A Delsarte–Yudin test of the cross-polytope in 7 dimensions as a ground state of exp(−4r²) on S⁶

N = 14 classical particles lie on the unit sphere in ℝ⁷, and r is the chord between two. The energy E sums exp(−4r²) over all 91 pairs, and E₀ is its minimum. The candidate is the vectors in ℝ⁷ with 1 entry ±1 and any others 0, normalized.

Bounds are rounded outwards (lower ones down, upper ones up).

A vector that shares j nonzero positions with a given one, i of them with the opposite sign, can be chosen in C(1, j) C(j, i) C(6, 1 − j) 2^(1 − j) ways, and the inner product is j − 2i.

With t = x·y = 1 − r²/2, a pair has f(t) = exp(8t − 8). The zonal polynomials of S⁶ are P₁ = t, P₂ = (7t² − 1)/6, P₃ = (3t³ − t)/2, P₄ = (33t⁴ − 18t² + 1)/16, … Decimals are calculated from unrounded values, and then rounded.
t | partners n | f | P₂ | P₃ | P₄
−1 | 1 | 1.125352×10⁻⁷ | 1 | −1 | 1
0 | 12 | 0.0003354626 | −1/6 | 0 | 1/16
So E/N = ½ Σ n f = 0.002012832. The candidate's structure factors S_k = 1 + Σ n P_k are S₁ = 0, S₂ = 0, S₃ = 0, S₄ = 11/4, so it's a 3-design. Any configuration's S_k are sums of squares, and for h = Σ c_k P_k,
2E/N = 14c₀ − h(1) + Σ n (f − h) + Σ_(k≥1) c_k S_k.
A bound needs h ≤ f and c₁, c₂, … ≥ 0.

Equality needs h to touch f at each of the candidate's values of t, tangentially except at −1. That takes degree 2, which the design's strength covers. The divided differences of f at −1, 0, 0 are
order 0: 1.125352×10⁻⁷, 0.0003354626, 0.0003354626
order 1: 0.0003353501, 0.002683701
order 2: 0.002348351
Newton's products expand as
t + 1 = 1 + P₁
(t + 1)t = 1/7 + P₁ + (6/7) P₂
So h = 0.0006709413 + 0.002683701 P₁ + 0.002012872 P₂. The slack f − h = (t + 1)t² f⁽³⁾(ξ)/6 is nonnegative, like every derivative of f.

Hence E₀/N ≥ (14c₀ − h(1))/2 ≈ (14 × 0.0006709413 − 0.00536751)/2. Both slack sums vanish exactly on the candidate, so it is a ground state, and 0.00201283 ≤ E₀/N ≤ 0.00201284. Newton's products have no negative coefficient on P₁, P₂, …, so the proof works for every f with nonnegative derivatives: the candidate is universally optimal in Cohn and Kumar's sense.

Lower degrees give 0.00117 (degree 1, contacts at −0.077).